Ising model on the hcp lattice, with J₁, J₁′, J₂, J₃, J₅ and h

The infinite hcp lattice consists of the integer points (x, y, z) with x − y ≡ 0 mod 3 for even z and x − y ≡ 1 mod 3 for odd z, with metric R² = x² + xy + y² + 2z². Each site has a spin σ = ±1, and H = Σ J σᵢσⱼ − Σ h σᵢ, counting each pair once, with couplings labelled by symmetry class.

class | R² | example | pairs per site
1 | 3 | (0,0,0) to (1,1,0), Δz = 0 | 3
1′ | 3 | (0,0,0) to (1,0,1), Δz = ±1 | 3
2 | 6 | (0,0,0) to (0,2,1) | 3
3 | 8 | (0,0,0) to (0,0,2) | 1
5 | 11 | (0,0,0) to (1,1,2) | 6

Bound the ground-state energy per site, E₀, for (J₁, J₁′, J₂, J₃, J₅, h) = (6, 6, 1, 2, 2, 82), (4, 4, 2, 2, 1, 50), (8, 8, 1, 3, 2, 125), (4, −3, 2, −1, 4, 57) and (5, −3, 4, −5, 4, 41).

With spatial averages M = ⟨σ⟩ and C = ⟨σᵢσⱼ⟩, the energy per site is E = 3J₁C₁ + 3J₁′C₁′ + 3J₂C₂ + J₃C₃ + 6J₅C₅ − hM. An inequality that holds in every state of a small cluster can be averaged over all the cluster's symmetry images. That makes it a linear constraint on these moments in any configuration, periodic or not. Below, a, b, c, … are the values on a cluster's sites, in order, and brackets give the classes of their pairs. Each step adds a constraint that the last optimum violates, and minimizes E again. The steps were picked from a wider search, with the final certificate known.

For (6, 6, 1, 2, 2, 82), E = −82M + 18C₁ + 18C₁′ + 3C₂ + 2C₃ + 12C₅. Term by term, E ≥ −135 at the moments (M, C₁, C₁′, C₂, C₃, C₅) = (1, −1, −1, −1, −1, −1).
On the pair a (0,0,0), b (1,0,1) [in class 1′], L₁ = ⟨(1−a)(1−b)⟩ = 1 − 2M + C₁′ ≥ 0. It was −2 at the last optimum; now linear programming gives E ≥ −99 at (1, −1, 1, −1, −1, −1).
On (0,0,0), (1,1,0) [in class 1], L₂ = ⟨(1−a)(1−b)⟩ = 1 − 2M + C₁ ≥ 0. It was −2; now E ≥ −63 at (1, 1, 1, −1, −1, −1).
On (0,0,0), (1,1,2) [in class 5], L₃ = ⟨(1−a)(1−b)⟩ = 1 − 2M + C₅ ≥ 0. It was −2; now E ≥ −53 at (0, −1, −1, −1, −1, −1).
On the equilateral triangle a (0,0,0), b (1,1,0), c (−1,2,0) [all pairs in class 1], ⟨(a+b+c)²⟩ = 3 + 6C₁ ≥ 1, as the sum is odd, so L₄ = 1 + 3C₁ ≥ 0. It was −2; now E ≥ −145/3 at (1/3, −1/3, −1/3, −1, −1, −1/3).
On (0,0,0), (0,2,1) [in class 2], L₅ = ⟨(1−a)(1−b)⟩ = 1 − 2M + C₂ ≥ 0. It was −2/3; now E ≥ −139/3 at (1/3, −1/3, −1/3, −1/3, −1, −1/3).
On (0,0,0), (0,0,2) [in class 3], L₆ = ⟨(1−a)(1−b)⟩ = 1 − 2M + C₃ ≥ 0. It was −2/3; now E ≥ −45 at (1/3, −1/3, −1/3, −1/3, −1/3, −1/3).
On the regular tetrahedron a (2,−1,0), b (0,0,0), c (1,1,0), d (1,0,1) [ab, ac, bc in class 1; ad, bd, cd in 1′], ⟨(a+b+c+d−1)²⟩ = 5 − 8M + 6C₁ + 6C₁′ ≥ 1, so L₇ = 2 − 4M + 3C₁ + 3C₁′ ≥ 0. It was −4/3; now E ≥ −41 at (1/2, 0, 0, 0, 0, 0).
On a (2,−1,0), b (0,0,0), c (1,1,0), d (1,0,1), e (0,0,2), f (1,1,2) [ab, ac, bc, ef in 1; ad, bd, cd, de, df in 1′; be, cf in 3; ae, af, bf, ce in 5], ⟨(a+b+c+d+e+f−3)²⟩ = 15 − 36M + 8C₁ + 10C₁′ + 4C₃ + 8C₅ ≥ 1, so L₈ = 7 − 18M + 4C₁ + 5C₁′ + 2C₃ + 4C₅ ≥ 0. It was −2; now E ≥ −39 at (1/2, 0, 0, 0, 1, 0).
On a (−1,1,−1), b (0,0,0), c (1,1,0), d (−1,2,0), e (1,0,1), f (0,2,1) [bc, bd, cd, ef in 1; ab, ad, be, ce, cf, df in 1′; ac, bf, de in 2; ae, af in 5], ⟨(a+b+c+d+e+f−3)²⟩ = 15 − 36M + 8C₁ + 12C₁′ + 6C₂ + 4C₅ ≥ 1, so L₉ = 7 − 18M + 4C₁ + 6C₁′ + 3C₂ + 2C₅ ≥ 0. It was −2; now E ≥ −37 at (2/3, 1/3, 1/3, 1/3, 1/3, 1/3).
The certificate is E + 37 = 7L₁ + 10L₂ + 6L₃ + L₈ + L₉, in which no term is negative. From above, a search of periodic cells suggests σ = −1 only where y + 2z ≡ 0 mod 4 (8-site cell). Per cell 12 of 24, 12 of 24, 4 of 24, 0 of 8 and 24 of 48 pairs are antiparallel, and the moments are (1/2, 0, 0, 2/3, 1, 0), so E₀ = −37.
Relative to the ordering energy (a uniformly random configuration’s energy minus this one’s), 37, the gap went 265%, 168%, 70%, 43%, 31%, 25%, 22%, 11%, 5.4%, 0, and dropping one constraint reopens it to 11% (L₁), 27% (L₂), 11% (L₃), 5.4% (L₈) or 5.4% (L₉). The simpler choice of σ = −1 only where 2x + 3z ≡ 1 mod 6 (6-site cell) has moments (2/3, 1/3, 1/3, 1/3, 1, 1/3), so the certificate's nonzero term is L₈ = 4/3, and it lies 4/3 above the lower bound.

For (4, 4, 2, 2, 1, 50), E = −50M + 12C₁ + 12C₁′ + 6C₂ + 2C₃ + 6C₅. With L₁ to L₉, E ≥ −436/21 at (1/3, −1/3, 5/21, −1/3, −1/3, −1/21).
On a (0,0,0), b (1,1,0), c (−1,2,0), d (0,0,2), e (1,1,2), f (−1,2,2) [ab, ac, bc, de, df, ef in 1; ad, be, cf in 3; ae, af, bd, bf, cd, ce in 5], ⟨(a+b+c+d+e+f−3)²⟩ = 15 − 36M + 12C₁ + 6C₃ + 12C₅ ≥ 1, so L₁₀ = 7 − 18M + 6C₁ + 3C₃ + 6C₅ ≥ 0. It was −16/7; now E ≥ −62/3 at (2/3, 1/3, 1/3, 1/3, 1/3, 1/3).
On a (0,0,0), b (1,1,0), c (−1,2,0), d (1,0,1), e (−1,1,1), f (0,2,1), g (0,0,2) [ab, ac, bc, de, df, ef in 1; ad, ae, bd, bf, ce, cf, dg, eg in 1′; af, be, cd, fg in 2; ag in 3; bg, cg in 5], ⟨(a+b+c+d+e+f+g−4)²⟩ = 23 − 56M + 12C₁ + 16C₁′ + 8C₂ + 2C₃ + 4C₅ ≥ 1, so L₁₁ = 11 − 28M + 6C₁ + 8C₁′ + 4C₂ + C₃ + 2C₅ ≥ 0. It was −2/3; now E ≥ −20 at (5/9, 1/9, 1/5, 17/45, 5/9, 1/9).
The certificate is E + 20 = (4/3)L₂ + (2/3)L₃ + (2/3)L₉ + (1/3)L₁₀ + L₁₁. Take σ = −1 only at (0,0,0), (1,0,1), (1,0,3), (0,0,4), with periods (3,0,0), (0,3,0), (0,0,6) (18-site cell). Per cell 24 of 54, 20 of 54, 20 of 54, 4 of 18 and 48 of 108 pairs are antiparallel, and the moments are (5/9, 1/9, 7/27, 7/27, 5/9, 1/9), so E₀ = −20.
Relative to the ordering energy, 20, the gap went 3.8%, 3.3%, 0, and dropping one constraint reopens it to 2.2% (L₂), 1.3% (L₃), 3.3% (L₉), 3.6% (L₁₀) or 3.3% (L₁₁). The simpler choice of σ = −1 only where 2x + 3z ≡ 1 mod 6 (6-site cell) has moments (2/3, 1/3, 1/3, 1/3, 1, 1/3), so the certificate's nonzero term is L₁₀ = 2, and it lies (1/3)·2 = 2/3 above the lower bound.

For (8, 8, 1, 3, 2, 125), E = −125M + 24C₁ + 24C₁′ + 3C₂ + 3C₃ + 12C₅. With L₁ to L₁₁, E ≥ −61 at (5/7, 3/7, 3/7, 3/7, 3/7, 3/7).
On a (0,0,0), b (1,1,0), c (−1,2,0), d (1,0,1), e (−1,1,1), f (0,2,1), g (0,0,2), k (1,1,2), l (−1,2,2) [ab, ac, bc, de, df, ef, gk, gl, kl in 1; ad, ae, bd, bf, ce, cf, dg, dk, eg, el, fk, fl in 1′; af, be, cd, dl, ek, fg in 2; ag, bk, cl in 3; ak, al, bg, bl, cg, ck in 5], ⟨(a+b+c+d+e+f+g+k+l−6)²⟩ = 45 − 108M + 18C₁ + 24C₁′ + 12C₂ + 6C₃ + 12C₅ ≥ 1, so L₁₂ = 22 − 54M + 9C₁ + 12C₁′ + 6C₂ + 3C₃ + 6C₅ ≥ 0. It was −8/7; now E ≥ −545/9 at (7/9, 5/9, 5/9, 5/9, 5/9, 5/9).
The certificate is E + 545/9 = (58/3)L₁ + (41/2)L₂ + (29/3)L₃ + (2/3)L₅ + (11/6)L₆ + (7/18)L₁₂. Take σ = −1 only at (0,0,0), (1,0,3), with periods (3,0,0), (0,3,0), (0,0,6) (18-site cell). Per cell 12 of 54, 12 of 54, 12 of 54, 4 of 18 and 24 of 108 pairs are antiparallel, which matches the optimum, so E₀ = −545/9.
Relative to the ordering energy, 545/9, the gap went 0.73%, 0, and dropping one constraint reopens it to 11% (L₁), 18% (L₂), 11% (L₃), 0.73% (L₅), 4.0% (L₆) or 0.73% (L₁₂). For general couplings the multipliers are (2h − 12J₁ − 3J₁′ − 12J₂ − 4J₃ − 24J₅)/3 on L₁, (h − 6J₁′ − 6J₂ − 2J₃ − 12J₅)/2 on L₂, (6J₅ + h − 6J₁ − 6J₁′ − 6J₂ − 2J₃)/3 on L₃, (3J₂ + h − 6J₁ − 6J₁′ − 2J₃ − 12J₅)/3 on L₅, (4J₃ + h − 6J₁ − 6J₁′ − 6J₂ − 12J₅)/6 on L₆ and (6J₁ + 6J₁′ + 6J₂ + 2J₃ + 12J₅ − h)/18 on L₁₂. Varying h alone, the proof holds for 123 ≤ h ≤ 132. Above 132 the structure is beaten by σ = +1 everywhere, with moments (1, 1, 1, 1, 1, 1).

For (4, −3, 2, −1, 4, 57), E = −57M + 12C₁ − 9C₁′ + 6C₂ − C₃ + 24C₅. With L₁ to L₁₂, E ≥ −44 at (0, −1/3, 1, −1, 1, −1).
On (0,0,0), (1,1,0), (1,0,1) [ab in 1; ac, bc in 1′], (a+b−c)² ≥ 1 gives L₁₃ = 1 + C₁ − 2C₁′ ≥ 0. It was −4/3; now E ≥ −38 at (0, −1/3, 1/3, −1, 1, −1).
On (0,0,0), (−1,2,0), (1,1,2) [ab in 1; ac, bc in 5], (a+b+c)² ≥ 1 gives L₁₄ = 1 + C₁ + 2C₅ ≥ 0. It was −4/3; now E ≥ −37 at (1/3, −1/3, 1/3, −1/3, 1, −1/3).
On the tetrahedron a (0,0,0), b (1,1,0), c (1,0,1), d (2,−1,2) [ab in 1; ac, bc, cd in 1′; ad, bd in 5], ⟨(a+b−c+d−1)²⟩ = 5 − 4M + 2C₁ − 6C₁′ + 4C₅ ≥ 1, so L₁₅ = 2 − 2M + C₁ − 3C₁′ + 2C₅ ≥ 0. It was −2/3; now E ≥ −232/7 at (2/7, −1/7, 1/7, −3/7, 1, −3/7).
On a (1,1,0), b (−1,2,0), c (1,0,1), d (−1,1,1), e (0,2,1), f (0,0,2), g (0,3,2), add these lines, whose means follow the arrows:
  −g − 2e − 3(a + b + c + d + f) → −18M
  ab + cd + ce + de → 4C₁
  ac + bd + cf + df − eg → 3C₁′
  ad + bc + ef → 3C₂
  af + ag + bf + bg → 4C₅
Over 2⁷ states the least sum is −8, so L₁₆ = 8 − 18M + 4C₁ + 3C₁′ + 3C₂ + 4C₅ ≥ 0. It was −2/7; now E ≥ −359/11 at (3/11, −1/11, 5/33, −5/11, 1, −5/11).
On (0,0,0), (1,1,0), (0,0,2) [ab in 1; ac in 3; bc in 5], (b+c−a)² ≥ 1 gives L₁₇ = 1 − C₁ − C₃ + C₅ ≥ 0. It was −4/11; now E ≥ −65/2 at (1/2, 0, 1/3, 0, 1, 0).
The certificate is E + 65/2 = (51/8)L₃ + (3/8)L₅ + (39/8)L₁₅ + (15/8)L₁₆ + (3/8)L₁₇ + (5/8)(1 − C₃). Take σ = −1 only at (0,0,0), (2,1,1), with periods (0,0,2), (2,2,0), (−2,4,0) (8-site cell). Per cell 12 of 24, 8 of 24, 12 of 24, 0 of 8 and 24 of 48 pairs are antiparallel, which matches the optimum, so E₀ = −65/2.
Relative to the ordering energy, 65/2, the gap went 35%, 17%, 14%, 2.0%, 0.42%, 0, and dropping one constraint reopens it to 3.4% (L₃), 0.51% (L₅), 11% (L₁₅), 1.1% (L₁₆) or 0.42% (L₁₇). As C₁′ = 1/3 − (5/6)L₃ − (1/2)L₅ − (1/6)L₁₅ + (1/6)L₁₆ + (1/2)L₁₇ − (1/2)(1 − C₃), any configuration within ε of E₀ has 1/3 − (4/3)ε ≤ C₁′ ≤ 1/3 + (4/3)ε.

For (5, −3, 4, −5, 4, 41), E = −41M + 15C₁ − 9C₁′ + 12C₂ − 5C₃ + 24C₅. With L₁ to L₁₇, E ≥ −748/21 at (5/21, −1/3, 11/63, −11/21, 1, −1/3).
On the tetrahedron a (−1,1,−1), b (0,0,0), c (1,1,0), d (0,2,1) [bc in 1; ab, cd in 1′; ac, bd in 2; ad in 5], ⟨(a+b+c+d−1)²⟩ = 5 − 8M + 2C₁ + 4C₁′ + 4C₂ + 2C₅ ≥ 1, so L₁₈ = 2 − 4M + C₁ + 2C₁′ + 2C₂ + C₅ ≥ 0. It was −20/63; now E ≥ −203/6 at (5/18, −1/3, 4/27, −7/27, 1, −1/3).
On the sites of L₉, ⟨(a+b+c+d+e+f−1)²⟩ = 7 − 12M + 8C₁ + 12C₁′ + 6C₂ + 4C₅ ≥ 1, so L₁₉ = 3 − 6M + 4C₁ + 6C₁′ + 3C₂ + 2C₅ ≥ 0. It was −5/9; now E ≥ −1033/31 at (10/31, −7/31, 7/31, −11/31, 1, −7/31).
On a (2,−1,0), b (0,0,0), c (3,0,0), d (1,1,0), e (−1,2,0), f (2,2,0), g (0,3,0), k (1,0,1), l (2,1,1), m (0,2,1), add:
  −2(a + b + c + d + e + f + g + k + l + m) → −20M
  ab + ac + ad + bd + be + cd + cf + de + df + dg + eg + fg + kl + km + lm → 15C₁
  al + bm + ck + ek + fm + gl → 6C₂
Over 2¹⁰ states the least sum is −11, so L₂₀ = 11 − 20M + 15C₁ + 6C₂ ≥ 0. It was −30/31; now E ≥ −33 at (0, −1/3, 1/3, −1, 1, −1/3).
The certificate is E + 33 = (9/4)L₅ + (43/6)L₁₅ + 5L₁₇ + (3/2)L₁₈ + (19/12)L₁₉ + (1/3)L₂₀. Take σ = −1 only where x + y + z ≡ 0 mod 2 (4-site cell). Per cell 8 of 12, 4 of 12, 12 of 12, 0 of 4 and 16 of 24 pairs are antiparallel, which matches the optimum, so E₀ = −33.
Relative to the ordering energy, 33, the gap went 7.9%, 2.5%, 0.98%, 0, and dropping one constraint reopens it to 12% (L₁₅), 2.5% (L₁₇), 0.19% (L₁₈), 0.68% (L₁₉) or 0.98% (L₂₀). Dropping just L₅ costs nothing. As C₅ = −1/3 + L₅ + (4/9)L₁₅ − L₁₈ + (5/9)L₁₉ − (1/9)L₂₀, any configuration within ε of E₀ has −1/3 − (2/3)ε ≤ C₅ ≤ −1/3 + (4/9)ε.

The searches whose results were kept took 1 s.